Twelve pairs in 24 levels of a Dirac cone, with repulsive pairing

A grain has 24 twofold levels at ε₁, …, ε₂₄ = 0, 0.5, 1, 1.6, 2.2, 2.9, 3.5, 4.3, 5.2, 6.1, 7.3, 9.1, 13.9, 15.7, 16.9, 17.8, 18.7, 19.5, 20.1, 20.8, 21.4, 22, 22.5, 23. With b_i† creating a pair in level i and n_i = b_i†b_i = 0 or 1, H = Σ 2ε_i n_i − Σ G_ij b_i†b_j, where G_ij = −0.5 for all i and j. Bound the lowest energy E of 24 electrons that are all paired (2,704,156 states).

After allowing for any numerical error, bounds are rounded outwards (lower ones down, upper ones up). Gaps come from the printed numbers.

The best single filling of twelve levels gives E ≤ 87.4 + 6 = 93.4. Second-order perturbation theory lowers that by 0.5²/9.6 + 0.5²/13.2 + 0.5²/13.2 + 0.5²/15.6 + … (144 terms) ≈ 1.239, to 92.161, which the bounds below show to be under E. ⟨H⟩ is linear in the positive matrix P_ij = ⟨b_i†b_j⟩ of trace 12, and a single pair's energies are ≥ 0.18, 1.22, 2.27, 3.49, …, so E ≥ 12·0.18 = 2.16. Yang's cap of 12·13/24 = 13/2 on P's eigenvalues gives E ≥ (13/2)·0.18 + (11/2)·1.22 ≥ 7.88.

Projected BCS gives E ≤ 92.507, a gain of 0.893 on the single filling, and gaps are shares of that. Minimizing ⟨H⟩ under more and more conditions that every state obeys (⪰ 0 marks a Gram matrix) gives lower bounds:
(1) P ⪰ 0, ⟨n_i⟩ ≤ 1 and Σ⟨n_i⟩ = 12 (300 moments, 0.1 s): E ≥ 87.399, gap 572%. This optimum has |P(10,11)| = 0.14, above √((1 − ⟨n₁₀⟩)(1 − ⟨n₁₁⟩)) = √((1 − 1.00)(1 − 1.00)), which (2) forbids.
(2) Holes, ⟨b_i b_j†⟩ ⪰ 0 (300 moments, 0.1 s): E ≥ 92.492, gap 1.7%.
(3) Positive density matrices for all 276 sets of two levels (576 moments, 0.9 s): E ≥ 92.492, no gain to these digits.
(4) ⟨n_i n_j⟩ ⪰ 0 and Σ_j ⟨n_i n_j⟩ = 12⟨n_i⟩ (576 moments, 0.9 s): E ≥ 92.492, no gain to these digits.
(5) The 48 matrices ⟨m b_i†b_j + (1 − m) b_j b_i†⟩ ⪰ 0, with m = n_k or 1 − n_k and i, j ≠ k (576 moments, 2 s): E ≥ 92.492, no gain to these digits.
At (5), dropping (2) gives 92.467, (3) gives 92.492 and (4) gives 92.492.

Some of the moments at some of these optima (uncertified), beside the trial states':
optimum | (1) | (2) | (4) | projected BCS
⟨n₁⟩ | 1.00 | 1.00 | 1.00 | 1.00
⟨n₉⟩ | 1.00 | 1.00 | 1.00 | 1.00
⟨n₁₀⟩ | 1.00 | 1.00 | 1.00 | 1.00
⟨n₁₁⟩ | 1.00 | 1.00 | 1.00 | 1.00
⟨n₁₂⟩ | 1.00 | 1.00 | 1.00 | 1.00
⟨n₁₃⟩ | 0.00 | 0.005 | 0.005 | 0.004
⟨n₁₄⟩ | 0.00 | 0.003 | 0.003 | 0.003
⟨n₁₅⟩ | 0.00 | 0.003 | 0.003 | 0.002
⟨n₁₆⟩ | 0.00 | 0.002 | 0.002 | 0.002
⟨n₂₄⟩ | 0.00 | 0.001 | 0.001 | 0.001
P(12,1) | −0.09 | 0.002 | 0.002 | 0.002
P(12,11) | −0.09 | 0.004 | 0.004 | 0.003
P(12,13) | 0.00 | −0.03 | −0.04 | −0.03
P(12,14) | 0.00 | −0.03 | −0.03 | −0.02
P(12,24) | 0.00 | −0.01 | −0.01 | −0.01
P's top eigenvalue | 1.15 | 1.05 | 1.05 | 1.04

In all, E is 92.492 to 92.507, with the lower bound from step (2), whose own certificate isn't printed. Other sectors are bounded by separate runs of step (5) and of the trial states. A single electron added to level 13 blocks it and brings ε = 13.9, for an energy of 106.488 to 106.499, while 12 pairs have 92.492 to 92.507 and 13 have 120.743 to 120.770. The first minus the mean of the other two, an odd–even difference, is −0.151 to −0.118, so this odd state lies below the paired states' mean.